The ground-state spin of Fe₆ as a triangulated polyhedron with 6 vertices

All 6 sites are Fe³⁺ (s = 5/2). H = Σ J Sᵢ·Sⱼ over 12 bonds (model values, cm⁻¹):
J = 40 on 1–2, 1–3, 2–4, 2–6, 3–5, 3–6, 4–5, 4–6
J = 10 on 1–6, 2–3, 3–4, 5–6
Without diagonalizing, which total spin from 0 to 15 has the least energy E(S)? M is the total Sᶻ.

Bounds are rounded outwards (lower ones down, upper ones up). Differences and the percentage come from the printed bounds.

Lieb–Mattis fails on the loop 1–2–3–1, with its 3 antiferromagnetic bonds. A best collinear state turns 2, 3, 4 down and frustrates 1–6, 2–3, 2–4, 3–4, 5–6, for an energy −2250 + 2×500 = −1250 and |M| = 0.

S(A) sums the spins on the sites A, and a ⊗ b → c gives the sizes of two spins and of their sum. In a coupled state Sᵢ acts as gᵢS(A) (projection theorem), with g = 1 at first. Joining A to B adds the energy K times the product S(A)·S(B), where K = Σ J gᵢgⱼ over the bonds between them:
  Align S(1,6) to 5: g = 1/2, inner bonds 10×6.25 = 62.5.
  Align S(3,4) to 5: g = 1/2, inner bonds 10×6.25 = 62.5.
  S(3,4) with S₅, 5 ⊗ 5/2 → 5/2: product (8.75 − 30 − 8.75)/2 = −15, K = 2×40×(1/2) = 40, energy −600; g scales by (30 − 15)/8.75 = 12/7 and −5/7.
  S₂ with S(3,4,5), 5/2 ⊗ 5/2 → 5: product (30 − 8.75 − 8.75)/2 = 6.25, K = 10×(6/7) + 40×(6/7) = 300/7, energy 1875/7; g scales by 1/2 and 1/2.
  S(1,6) with S(2,3,4,5), 5 ⊗ 5 → 0: product (0 − 30 − 30)/2 = −30, K = 2×40×(1/2)×(1/2) + 3×40×(3/7)×(1/2) + 10×(−5/14)×(1/2) = 615/14, energy −9225/7.
So min E ≤ 2×62.5 − 600 + 1875/7 − 9225/7 = −1525, with S = 0. A matrix-product state certifies E(1) ≤ −1610.6. Any sector with a lower bound above that is out.

Split H − 178M into solvable pieces, whose minima add up to a lower bound. M′ is a piece's own M:
  30 S₁·S₂ − 60M′ is least at 5/2 ⊗ 5/2 → 1: 30×(−7.75) − 60×1 = −292.5; likewise S₄·S₅
  10 S₂·S₄ − 10M′ is least at 5/2 ⊗ 5/2 → 0: 10×(−8.75) − 10×0 = −87.5
  8 S₃·S₆ − 16M′ is least at 5/2 ⊗ 5/2 → 1: 8×(−7.75) − 16×1 = −78
  21 S₃·S(1,5) − 74M′ is least at 5/2 ⊗ 5 → 7/2: 21×(−11.5) − 74×(7/2) = −500.5
  3 S₃·S(1,6) − 10M′ is least at 5/2 ⊗ 5 → 5/2: 3×(−15) − 10×(5/2) = −70; likewise S₃·S(5,6)
  6 S₃·S(1,5,6) is least at 5/2 ⊗ 15/2 → 5: 6×(−21.25) = −127.5
  15 S(2,4,6)² − 74M′ is least at spin 3/2: 15×3.75 − 74×(3/2) = −54.75
  5 S(1,2,3,6)² − 34M′ is least at spin 3: 5×12 − 34×3 = −42; likewise S(3,4,5,6)²
Bonds in several pieces get their full J: 30 + 10 = 40 on 1–2, 2–4, 2–6; 21 + 10 + 6 + 3 = 40 on 1–3; 2×10 + 8 + 6 + 2×3 = 40 on 3–6 (and bonds equivalent by symmetry). The pieces' fields total 74 + 60 + 34 + 10 = 178 on 1, 2, 4, 5; 74 + 2×34 + 16 + 2×10 = 178 on 3, 6. Subtract the squares' s(s+1) terms, 743.75. The sum is −2×292.5 − 87.5 − 78 − 500.5 − 2×70 − 127.5 − 54.75 − 2×42 − 743.75 = −2401, so at M = S, E(S) ≥ −2401 + 178S. That reaches −1610.6 at S ≈ 4.44, and excludes S ≥ 5.

A moment bound minimizes ⟨H⟩ requiring only ⟨O†O⟩ ≥ 0 for spin polynomials O of a given degree (at degree 3, scalars and vectors on connected sites), and that S² acts as S(S+1) in the moments used. Optimality adds two facts about a sector's lowest state: ⟨[H, Sᵢ·Sⱼ×Sₖ]⟩ = 0, and ⟨[O, [H, O]]⟩ ≥ 0 for O = Σ c Sᵢ·Sⱼ. Certified bounds on E(S) (costs are for S = 1), with a dash where one wasn't run:
S | multiplets | degree 1 (9 moments, <0.1 s) ≥ | degree 2 (75, <0.1 s) ≥ | + optimality (75, <0.1 s) ≥ | + degree 3 (397, 1 s) ≥ | trial ≤
0 | 111 | −1793.8 | −1603.7 | −1597.4 | −1588.4 | −1587.3
1 | 315 | −1861.5 | −1621.0 | −1618.1 | −1610.8 | −1610.6
2 | 475 | −1835.9 | −1586.5 | −1583.4 | −1576.7 | −1576.5
3 | 575 | −1756.2 | −1504.3 | – | – | –
4 | 609 | −1630.5 | −1381.1 | – | – | –
At S = 0 the degree 3 minimization didn't converge, so that bound holds but may be needlessly low.
The spins not listed are already excluded.

Degree 1 removes none; degree 2 removes S = 0, 2, 3 and 4. E(1) is enclosed to 0.2 cm⁻¹ (0.012% of 1610.6). So the ground state has S = 1, and not the collinear 0. The lowest level of another spin lies between −1588.4 + 1610.6 = 22.2 and −1587.3 + 1610.8 = 23.5 cm⁻¹ higher.

Uncertified mean ⟨Sᶻᵢ⟩ at M = S = 1 in the last relaxation (trial state in brackets): 1.24 (1.24) on {1,5}, −0.80 (−0.80) on {2,4}, −1.25 (−1.25) on {3}, 1.37 (1.38) on {6}. Over all sites they add up to M, apart from rounding.